Two bosons in a one-dimensional trap with a point barrier

Two identical bosons A of mass 1 move on a continuous line, each in a harmonic trap with ħ = ω = 1, at whose centre sits a fixed point barrier B. Pairs repel by gδ(x − x′), with g(AA) = 2 and g(AB) = 2. E is the third level of even parity.

Bounds are rounded outwards (lower ones down, upper ones up). Gaps come from the printed numbers.

In mass-scaled coordinates this is a plane oscillator, where a pair of reduced mass μ makes a δ line of strength γ = g√μ: 2√(1/2) = 1.4142 for AA and 2√1 = 2.0000 for AB. Each ordering fills a wedge of angle φ, with cos²φ = (1/2) × 1/1² = 1/2 (45.00°) for AAB and φ = 90° for ABA. Free levels are 1, 3, 3, 5, 5, 5, 7, 7, …, and hard cores on all three pairs give 3 + 180°/90.00° in ABA, so 3 ≤ E ≤ 5.

In the free states with (2, 0) and (0, 2) quanta along and across AA, √π V = 1.4142 × [[1, 0], [0, 1/2]] + 2 × 2.0000 × [[3/8, 3/8], [3/8, 3/8]] ≈ [[2.914, 1.500], [1.500, 2.207]], with eigenvalues 1.019 and 4.102, so first order estimates 3 + 4.102/√π = 5.314, beyond even the hard-core value.

Weinstein weakens each line by letting it act on only n Hermite modes. With G their free resolvent, each negative eigenvalue of 1/γ + G(ε) is a level lifted above ε. Take ε = 3.91 and the mode exp(−x²/2), which leaves 3.41 for the motion across. On one line G = Γ(−1.455)/2Γ(−0.955) = −0.0542. Between lines √π G = Σⱼ C(2j, j) 4⁻ʲ cos²ʲφ/(2j + 1 − ε):
AA and AB: −1/2.91 − (1/4)/0.91 + (3/32)/1.09 + (5/128)/3.09 + (35/2048)/5.09 + …, so the whole series gives G = −0.2904
AB and the other AB: −1/2.91, so G = −0.1939.
On AA and the normalized sum of the AB modes (whose coupling to AA gains √2), 1/γ + G = [[0.7071 − 0.0542, −0.4107], [−0.4107, 0.5000 − 0.0542 − 0.1939]], with eigenvalues −0.0046 and 0.909. Of three free levels under 3.91, two can stay, so E ≥ 3.91. At 3.96, [[0.683, −0.391], [−0.391, 0.286]] lifts zero of three, too few.

Rayleigh–Ritz with polynomials in each wedge's polar coordinates gives upper bounds. Gaps are relative to the shift from 3, about 1.31.
n | trial functions | lower | upper | gap | time
1 | hard cores | 3.91 | 5.00 | 83% | 70 ms
2 | 15 | 4.08 | 4.59 | 39% | 80 ms
4 | 45 | 4.297 | 4.315 | 1.4% | 90 ms
8 | 91 | 4.3108 | 4.3144 | 0.27% | 0.14 s
16 | 191 | 4.31336 | 4.31434 | 0.075% | 0.27 s
32 | 305 | 4.31403 | 4.31434 | 0.024% | 0.68 s
So 4.31403 ≤ E ≤ 4.31434. Eight modes give 4.018 without AA (whose trial ⟨V⟩ is 0.141) and 3.487 without AB (whose trial ⟨V⟩ is 0.466).

The same methods enclose the other low levels of this symmetry.
level | free | bounds (lower at n = 8) | all cores hard
lowest | 1 | [2.4308, 2.4321] | 1 + 180°/90.00° ≈ 3.000 in ABA
second | 3 | [3.53884, 3.53904] | 1 + 180°/45.00° ≈ 5.000 in AAB
fourth | 5 | [5.46397, 5.46442] | 3 + 180°/45.00° ≈ 7.000 in AAB
fifth | 5 | [6.14568, 6.14603] | 5 + 180°/90.00° ≈ 7.000 in ABA
sixth | 5 | [6.2209, 6.2274] | 1 + 540°/90.00° ≈ 7.000 in ABA

Scaling all couplings:
g(AA), g(AB) | lower at n = 16 | upper
0.2, 0.2 | 3.219318 | 3.219330
1, 1 | 3.87127 | 3.87175
4, 4 | 4.65214 | 4.65309
20, 20 | 4.93103 | 4.93158